Ground-state bootstrap of a loop of three Josephson junctions

Superconducting islands 1 and 2 and the ground, 0, are joined by the junctions 1–0, 1–2 (flux phase π/2) and 2–0 (area 2). A junction of the default area, 1, has capacitance C and Josephson energy 15, in units of e²/2C. A further capacitance 0.5C joins each of 1–0 and 2–0. H = 4nᵀc⁻¹n + V, where c is the capacitance matrix in units of C, nⱼ = −i ∂/∂φⱼ counts Cooper pairs, with no cut-off, and
  V = −15 cos φ₁ − 30 cos φ₂ + 15 sin(φ₁ − φ₂).
Bound the ground energy E₀ on both sides.

Bounds, including derived ones, are rounded outwards (lower ones down, upper ones up). Gaps and growth factors come from the printed numbers.

Here c = [2.5, −1; −1, 3.5], so the charging energy is (56n₁² + 32n₁n₂ + 40n₂²)/31. For an angle θ, write i[H, θ] = 2κm with [θ, m] = i, and V′ = i[m, V]. The stationarity of m sin tθ is the recursion 2κt⟨m cos tθ m⟩ = ⟨V′ sin tθ⟩ − ½κt³⟨cos tθ⟩. For instance, at t = 1:
  θ = φ₁: κ = 56/31, m = (7n₁ + 2n₂)/7, V′ = (105 sin φ₁ + 60 sin φ₂ + 75 cos(φ₁ − φ₂))/7
    ⟨m cos θ m⟩ = (3255 − 392⟨cos φ₁⟩ + 2325⟨sin φ₂⟩ − 3255⟨cos 2φ₁⟩ − 1860⟨cos(φ₁ + φ₂)⟩ + 1860⟨cos(φ₁ − φ₂)⟩ + 2325⟨sin(2φ₁ − φ₂)⟩)/1568
  θ = φ₁ − φ₂: κ = 64/31, m = 0.625n₁ − 0.375n₂, V′ = 9.375 sin φ₁ − 11.25 sin φ₂ + 15 cos(φ₁ − φ₂)
    ⟨m cos θ m⟩ = (2790⟨cos φ₁⟩ + 2325⟨cos φ₂⟩ − 512⟨cos(φ₁ − φ₂)⟩ − 2325⟨cos(2φ₁ − φ₂)⟩ − 2790⟨cos(φ₁ − 2φ₂)⟩ + 3720⟨sin(2φ₁ − 2φ₂)⟩)/2048
  θ = φ₂: κ = 40/31, m = 0.4n₁ + n₂, V′ = 6 sin φ₁ + 30 sin φ₂ − 9 cos(φ₁ − φ₂)
    ⟨m cos θ m⟩ = (930 − 279⟨sin φ₁⟩ − 40⟨cos φ₂⟩ − 186⟨cos(φ₁ + φ₂)⟩ + 186⟨cos(φ₁ − φ₂)⟩ − 930⟨cos 2φ₂⟩ + 279⟨sin(φ₁ − 2φ₂)⟩)/160

For a real periodic F, H is the local energy ε = (H exp F)/exp F plus a positive form in the operators ∂ⱼ − ∂ⱼF. Take
  F = 1.4 cos φ₁ + 3 cos φ₂ − 1.4 sin(φ₁ − φ₂)
  ∂₁F = −1.4 sin φ₁ − 1.4 cos(φ₁ − φ₂)
  ∂₂F = −3 sin φ₂ + 1.4 cos(φ₁ − φ₂)
  ε = (−7440 − 9665 cos φ₁ + 2520 sin φ₁ − 20250 cos φ₂ − 1960 sin φ₂ + 1372 cos 2φ₁ + 1680 cos(φ₁ + φ₂) − 1680 cos(φ₁ − φ₂) + 9385 sin(φ₁ − φ₂) + 4500 cos 2φ₂ − 1960 sin(2φ₁ − φ₂) − 2520 sin(φ₁ − 2φ₂) − 1568 cos(2φ₁ − 2φ₂))/775
A sum of squares proves ε ≥ −44.89, so E₀ ≥ −44.89. With more harmonics,
  F = 1.68 cos φ₁ − 0.4 sin φ₁ + 3.36 cos φ₂ − 1.02 sin(φ₁ − φ₂) − 0.19 cos 2φ₂ − 0.15 sin(φ₁ − 2φ₂)
  ε = (−867975 − 927300 cos φ₁ + 140512 sin φ₁ − 1935780 cos φ₂ − 171360 sin φ₂ + 186368 cos 2φ₁ − 94080 sin 2φ₁ + 225792 cos(φ₁ + φ₂) − 77016 sin(φ₁ + φ₂) − 225792 cos(φ₁ − φ₂) + 1133700 sin(φ₁ − φ₂) + 484880 cos 2φ₂ − 15120 sin 2φ₂ − 40800 cos(2φ₁ − φ₂) − 171360 sin(2φ₁ − φ₂) − 25536 cos(φ₁ + 2φ₂) + 6080 sin(φ₁ + 2φ₂) + 25536 cos(φ₁ − 2φ₂) − 268712 sin(φ₁ − 2φ₂) − 127680 cos 3φ₂ − 86832 cos(2φ₁ − 2φ₂) − 15120 sin(2φ₁ − 2φ₂) − 57384 sin(φ₁ − 3φ₂) + 7220 cos 4φ₂ − 33660 cos(2φ₁ − 3φ₂) + 9120 sin(φ₁ − 4φ₂) − 4275 cos(2φ₁ − 4φ₂))/77500
Now ε ≥ −44.45, so E₀ ≥ −44.45.

At level L, an operator O combines products of up to L of V's exponentials, and of up to L − 1 with one nⱼ. Every state has ⟨O†O⟩ ≥ 0, and the ground state is stationary and has ⟨O†[H, O]⟩ ≥ 0 too. The least and greatest ⟨H⟩ that they allow bound E₀, by exactly checked semidefinite duals. The gap is from the lower bound to the best trial energy, relative to the zero-point energy, E₀ − min V ≈ 8.91.

L | operators | lower, from ⟨O†O⟩ alone | lower | upper | gap | seconds
1 | 9 | −44.24 | −44.21 | none | 0.036 | 0.07
2 | 33 | −43.8962 | −43.89313 | −43.68 | 3.4×10⁻⁵ | 1

Trial states give E₀ ≤ −43.29 (a product state) and E₀ ≤ −43.89283 (all |nⱼ| ≤ 15). With constraints left out at level 2:

restriction | lower | distance from the best trial energy grows by
only multiples of one term's angle | −43.89353 | ×2.3
⟨O†[H, O]⟩ ≥ 0 only at level 1, stationarity kept | −43.8958 | ×9.9
no product of two exponentials | −43.8984 | ×19
no new operator uses φ₁ − φ₂ | −43.8941 | ×4.2
no new operator uses φ₂ | −43.8954 | ×8.6

The constraints bound other means too. The last two columns are uncertified.

mean of | certified at level 2, with ⟨H⟩ ≤ the trial energy | an optimum of ⟨O†O⟩ ≥ 0 at level 1 | product state
cos φ₁ | [0.71936, 0.71940] | 0.72 | 0.73
sin(φ₁ − φ₂) | [−0.71092, −0.71087] | −0.71 | −0.66
cos φ₂ | [0.89267, 0.89270] | 0.89 | 0.90
n₁² | [1.28925, 1.28979] | 1.17 | 1.20
n₁n₂ | [−0.57549, −0.57520] | −0.52 | 0 within 10⁻⁴
cos(φ₁ − φ₂) | [0.53199, 0.53203] | 0.53 | 0.52
n₂² | [2.01985, 2.02014] | 1.89 | 1.89

With a flux phase of 0 on junction 1–2 instead, level 2 and a trial state put E₀ in [−50.38679, −50.38630], lower by at least 6.49. With a flux phase of π on junction 1–2 instead, level 2 and a trial state put E₀ in [−27.718, −27.706], higher by at least 16.1. The harmonic approximation min V + ½Σω, with min V ≈ −52.805 and ω ≈ 8.62, 9.65, gives −43.67, which is provably too high.